Three charges: a moment bootstrap for the energy, and which identities to add

Particles 1 and 2 move with masses 1 and 1 and charges −1 and −3, around a fixed particle 3 of charge 4. The distances of 1 and 2 from 3 are a and b, and from each other u. Throughout, ∇² stands for Σ∇ᵢ²/mᵢ and ∇f·∇g for Σ∇ᵢf·∇ᵢg/mᵢ, summed over the moving particles. E is the ground-state energy. In units with ħ = 1, in which the Coulomb energy of unit charges at unit distance is 1,
  H = −∇²/2 + V, with V = −4/a − 12/b + 3/u.
A large variational calculation gives E ≈ −72.563 (computed), and the continuum starts at −72. The task is to prove a lower bound without a basis set.

The configurations are |a − b| ≤ u ≤ a + b. The cosines of the triangle's angles at 1, 2 and 3 are c₁ = (a² + u² − b²)/(2au), c₂ = (b² + u² − a²)/(2bu) and c = (a² + b² − u²)/(2ab). The lowest state is unique and has no nodes, so it is a function of a, b and u. With Δ = ∇²,
  |∇a|² = 1, |∇b|² = 1, |∇u|² = 2, ∇a·∇b = 0, ∇a·∇u = c₁, ∇b·∇u = c₂, Δa = 2/a, Δb = 2/b, Δu = 4/u.

Let ψ be the lowest state, ⟨X⟩ the mean of X with weight |ψ|², and g = ∇ ln ψ. For any function f, ⟨f(H − E)⟩ = 0, which after integrating by parts reads
  ⟨f|g|²/2 + f(V − E) − Δf/4⟩ = 0.
For any vector field Y, integrating by parts gives
  ⟨Y·g + div Y/2⟩ = 0,
where div(h∇v) = ∇h·∇v + hΔv. Here Y and ∇f must stay bounded near the charges, have no jumps, and grow at most like a power, so that no boundary term is left. The bootstrap keeps a few of these identities, forgets that they come from a wave function, and allows any probability distribution of the configuration and of g that satisfies them. The bound is the lowest energy of any allowed distribution. An identity that this distribution already satisfies can't improve it alone. One that it violates may not either, if other distributions tie with it. To prove a bound, add the identities with multipliers, so that f and Y become sums, and κ multiplies the virial theorem, ⟨|g|²/2 − V′/2⟩ = 0, where V′ is the derivative of V with respect to a dilation, which multiplies each term by its degree in length. Completing the square in g gives
  ⟨f(V − E) − κV′/2 − Δf/4 + div Y/2 − |Y|²/(2(f + κ))⟩ ≤ 0, provided that f ≥ 0 and f + κ ≥ 0.
So if the function in these brackets is nowhere negative with E₀ in place of E, then (E − E₀)⟨f⟩ ≥ 0, and E ≥ E₀. “Proved” means that this was verified rigorously for all configurations by Bernstein subdivision. Proved bounds are rounded down, and the gaps and their percentages come from the bounds and E as printed. Limits are for ε → 0⁺, and a vanishing probability can still add to a mean that is large there. The distributions are rounded, so they meet even the kept identities only to within about 3% of their terms.

Each round scans a list of 29 simple identities for single additions, taking each f with its matching Y. It also looks for groups, by adding all the identities up to some degree and, if they gain, dropping the least useful in turn. It sets aside additions that gain too little, are numerically doubtful, or would bring more than 8 new identities or 20 in all. Of the rest it keeps the one with the largest estimate of ln(old gap/new gap)/(n + 1), even if another has a better bound. Here n is the number of identities added, and the gap is to the computed E. Any other additions shown are picked afterwards, and only if their bounds are worse and don't nearly tie. The tests on the distributions also come afterwards, and play no part in the choice.

Start with (1), (2) and (3):
  (1) f = 1: ⟨|g|²⟩/2 − 4⟨1/a⟩ − 12⟨1/b⟩ + 3⟨1/u⟩ − E = 0.
  (2) Y = ∇a: ⟨∇a·g⟩ + ⟨1/a⟩ = 0.
  (3) Y = ∇b: ⟨∇b·g⟩ + ⟨1/b⟩ = 0.
With f = 1 and Y = 4∇a + 12∇b, E ≥ −80 is proved, which leaves a gap of 7.4 to the computed E.
The allowed distribution with the lowest energy is about this one (computed), which no wave function has:
  probability 1 at a = 0.5, b = 1/ε + 0.5, u = 1/ε (particle 2 far away, in line on the same side of 3), with g = −4∇a − 12∇b
  probability 12ε at a = 0.5 + ε, b = ε, u = 0.5 (particle 2 at 3, in line on the same side of 3), with g = −4∇a − 12∇b
  probability 2ε at a = ε, b = 0.5 + ε, u = 0.5 (particle 1 at 3, in line on the same side of 3), with g = −4∇a − 12∇b

Round 1. Some of the candidate identities, tested on this distribution with E = −80:
  (4) f = u: ⟨u|g|²⟩/2 − ⟨1/u⟩ + 3 − 4⟨u/a⟩ − 12⟨u/b⟩ − E⟨u⟩ = 0.
    Here the left side tends to +∞.
  (5) Y = u∇a: ⟨u∇a·g⟩ + ⟨u/a⟩ + ⟨c₁⟩/2 = 0.
    Here the left side tends to −∞.
  (6) Y = u∇b: ⟨u∇b·g⟩ + ⟨u/b⟩ + ⟨c₂⟩/2 = 0.
    Here the left side tends to −∞.
  (7) f = b: ⟨b|g|²⟩/2 − ⟨1/b⟩/2 − 12 − 4⟨b/a⟩ + 3⟨b/u⟩ − E⟨b⟩ = 0.
    Here the left side tends to +∞.
  (8) Y = a∇b: ⟨a∇b·g⟩ + ⟨a/b⟩ = 0.
    Here the left side is −6.00 + 6.00 ≈ 0.00.
  (9) f = a: ⟨a|g|²⟩/2 − ⟨1/a⟩/2 − 4 − 12⟨a/b⟩ + 3⟨a/u⟩ − E⟨a⟩ = 0.
    Here the left side is 40.0 − 2.0 − 4.0 − 72.0 + 0 + 40.0 ≈ 2.0.
  (10) The virial theorem, from ⟨[H, G]⟩ = 0 for the generator G of dilations: ⟨|g|²⟩/2 − 2⟨1/a⟩ − 6⟨1/b⟩ + 3⟨1/u⟩/2 = 0.
    Here the left side is 80.0 − 8.0 − 72.0 + 0 ≈ 0.0.
  (11) Y = ∇u: ⟨∇u·g⟩ + 2⟨1/u⟩ = 0.
    Here the left side is −8.00 + 0 ≈ −8.00.
  (12) Y = b∇a: ⟨b∇a·g⟩ + ⟨b/a⟩ = 0.
    Here the left side tends to −∞.
  (13) Y = b∇b: ⟨b∇b·g⟩ + 3/2 = 0.
    Here the left side tends to −∞.
Adding identities to those kept so far would give (computed):
  (4), (5) and (6): no gain (meaning under about 1% of what is left to gain)
  (4), (5), (6), (7), (8) and (9): E ≥ −73.4
  (10): no gain
  (11): no gain
  (7), (12) and (13): no gain
Keep (4), (5), (6), (7), (8) and (9). Leaving one of them out would give, for example (computed):
  (4), (5), (6), (7) and (8) alone: no gain
  (4), (5), (6), (7) and (9) alone: no gain
With f = 1 + 3.98a + 0.15b + 0.59u and Y = (6.1 + 6.3u)∇a + (12.08 + 50a + 5u)∇b, E ≥ −73.42 is proved, which leaves a gap of 0.86.
The allowed distribution with the lowest energy is about this one (computed), which no wave function has:
  probability 0.45 at a = 0.372, b = 0.089, u = 0.461 (in line on opposite sides of 3), with g = −3.3∇a − 11.9∇b
  probability 0.43 at a = 1.018, b = 0.078, u = 0.94 (in line on the same side of 3), with g = −2.1∇a − 12∇b
  probability 0.12 at a = 0.09, b = 0.36, u = 0.27 (in line on the same side of 3), with g = −4.96∇a − 11.4∇b
  probability 0.98ε² at a = ε + ε², b = ε², u = ε (both at 3, in line on the same side of 3), with g = −6.1∇a − 12.1∇b
  probability 0.014ε² at a = 1/ε², b = 1/ε² + 1/ε, u = 1/ε (both far away, in line on the same side of 3), with g = −12.1∇b

Round 2. Some of the candidate identities, tested on this distribution with E = −73.42:
  (12) as above.
    Here the left side is −0.417 + 0.621 ≈ 0.204.
  (13) as above.
    Here the left side is −1.54 + 1.50 ≈ −0.04.
  (14) Y = a∇a: ⟨a∇a·g⟩ + 3/2 = 0.
    Here the left side is −1.53 + 1.50 ≈ −0.03.
  (15) Y = a∇u: ⟨a∇u·g⟩ + 2⟨a/u⟩ + ⟨c₁⟩/2 = 0.
    Here the left side is 1.55 + 1.74 + 0.38 ≈ 3.67.
  (10) as above.
    Here the left side is 75.5 − 5.9 − 71.3 + 2.8 ≈ 1.1.
  (11) as above.
    Here the left side is −3.36 + 3.76 ≈ 0.40.
  (16) Y = b∇u: ⟨b∇u·g⟩ + 2⟨b/u⟩ + ⟨c₂⟩/2 = 0.
    Here the left side is −0.724 + 0.565 + 0.070 ≈ −0.089.
Adding identities to those kept so far would give (computed):
  (10), (12), (13), (14) and (15): E ≥ −73.14
  (11): E ≥ −73.38
  (12): E ≥ −73.38
  (16): no gain
Keep (10), (12), (13), (14) and (15). Leaving one of them out would give, for example (computed):
  (12), (13), (14) and (15) alone: E ≥ −73.25
  (10), (12), (13) and (14) alone: E ≥ −73.23
With f = 1 + 10.36a + 10.46b + 2.14u, Y = (11.2 − 9a + 36b + 24u)∇a + (23.6 + 130a + 120b + 20u)∇b + 0.4a∇u and κ = 1, E ≥ −73.15 is proved, which leaves a gap of 0.59.
One more round was tried, but did not end in a better proved bound.

With 14 identities, the gap is 7.9% of the first one.